12 repelling beads joined by 14 springs

Classical beads a to l move in a plane. Each of the springs ab, al, bc, bl, cd, ce, ck, ef, fg, fj, fk, gh, gi, hi has the energy r²/2, and each of the 66 pairs of beads adds −ln r, r being their distance. Springs can cross. Enclose the lowest energy E₀.

Bounds are rounded outwards (lower ones down, upper ones up), the best c down, and energies in other dimensions up. Unless stated otherwise, gaps come from the printed bounds.

For any w > 0, −ln r ≥ m(w) − wr²/2 with m = (1 + ln w)/2, and equality at w = 1/r². Giving each pair a weight w leaves Σ m(w) plus a quadratic form in the positions, with the matrix Ω = L − L(w), where L is the springs' graph Laplacian and L(w) that of the weights. So Ω ⪰ 0 proves E₀ ≥ Σ m(w).

Equal weights. The degrees are 2, 3, 4, 1, 2, 4, 3, 2, 2, 1, 2, 2, and det(λ − L) = λ(λ − 2)(λ − 3)²(λ⁴ − 9λ³ + 23λ² − 15λ + 2)(λ⁴ − 11λ³ + 37λ² − 41λ + 12). Its lowest nonzero root, 0.1792, must cover the eigenvalue 12w of L(w), so w = 0.01493 (rounded down) and E₀ ≥ −105.75.

Paths. There are 14, 16, 16, 8, 8, 4 pairs at graph distances D = 1, 2, 3, 4, 5, 6. Try w = c/D². By Cauchy–Schwarz a pair's r² is at most D times the sum of r² along a shortest path, so it loads each spring there by c/D, shared equally among such paths. The loads, divided by c, are
bc fg: 1 + 5/2 + 7/3 + 4/4 + 6/5 + 4/6 = 8.7
ce ck ef fk: 1 + 3/2 + 4/3 + 4/4 + 4/5 + 2/6 = 5.9667
cd fj: 1 + 3/2 + 3/3 + 2/4 + 2/5 = 4.4
ab bl gh gi: 1 + 1/2 + 3/3 + 1/4 + 2/5 + 2/6 = 3.4833
al hi: 1
Loads up to 1 keep Ω ⪰ 0, so c ≈ 0.1149. The unrounded c gives m ≈ −0.5817, −1.2748, −1.6803, −1.9680, −2.1911, −2.3734 and E₀ ≥ −98.20. Testing Ω directly allows c = 0.1715, for −84.99.

Free weights. E is convex in the Gram matrix of the beads, so its minimum in 11 dimensions is easy to find, and its unrounded distances give the best w, here rounded down.
pairs | D | r | w | m | r in 2D
ab bl gh gi | 1 | 1.691 | 0.349 | −0.0263 | 1.69–1.70
al hi | 1 | 0.895 | 1.24 | 0.6076 | 0.89
bc fg | 1 | 3.487 | 0.0822 | −0.7493 | 3.49
cd fj | 1 | 1.531 | 0.426 | 0.0733 | 1.52
ce ck ef fk | 1 | 2.448 | 0.166 | −0.3979 | 2.42–2.48
ac cl fh fi | 2 | 5.137 | 0.0379 | −1.1364 | 5.14
bd gj | 2 | 3.227 | 0.096 | −0.6717 | 3.21
be bk eg gk | 2 | 5.846 | 0.0292 | −1.2668 | 5.73–5.97
cf | 2 | 4.745 | 0.0444 | −1.0573 | 4.75
de dk ej jk | 2 | 3.562 | 0.0788 | −0.7704 | 3.39–3.73
ek | 2 | 1.204 | 0.689 | 0.3137 | 1.19
ad dl hj ij | 3 | 4.761 | 0.0441 | −1.0606 | 4.62–4.87
ae ak eh ei el hk ik kl | 3 | 7.478 | 0.0178 | −1.5143 | 7.28–7.62
bf cg | 3 | 8.169 | 0.0149 | −1.6032 | 8.18
cj df | 3 | 5.794 | 0.0297 | −1.2583 | 5.80
af ch ci fl | 4 | 9.798 | 0.0104 | −1.7830 | 9.75–9.86
bg | 4 | 11.630 | 0.00739 | −1.9538 | 11.64
bj dg | 4 | 9.048 | 0.0122 | −1.7032 | 9.07
dj | 4 | 7.022 | 0.0202 | −1.4510 | 7.03
ag bh bi gl | 5 | 13.262 | 0.00568 | −2.0854 | 13.24–13.32
aj dh di jl | 5 | 10.635 | 0.00884 | −1.8642 | 10.55–10.76
ah ai hl il | 6 | 14.894 | 0.0045 | −2.2018 | 14.85–15.00
Ω has the diagonal 0.259, 2.02, 2.974, 0.152, 0.692, 2.974, 2.02, 0.259, 0.259, 0.152, 0.692, 0.259, and exact elimination finds only the positive pivots 0.259, 0.386, 1.22, 0.02, 0.200, 0.326, 0.616, 0.01, 0.002, 0.001, 0.001. So E₀ ≥ −77.244. Weights of 14 digits (0.03 s) give −77.174, and with the best of 150 descents in 2D,
−77.174 ≤ E₀ ≤ −77.155.

Relative to the spring energy, which the virial theorem fixes at 33, the gap is 87% with equal weights, 64% with paths, 24% with the best c and 0.058% with free weights. The relaxed optimum spans 5 dimensions (numerically), with Σx² = 319, 5.92, 0.725, 0.400, 0.400 along its principal axes. The trial has Σx² = 320, 7.24. Of the gap, from unrounded values, 0.1% is the quadratic form Ω, and the tangents lose 99.9%, led by the rows of de (50.6%), ad (16.3%) and ae (15.0%). The best energies found in 1D (−45.407) and in 3D (−77.173) obey the same bound.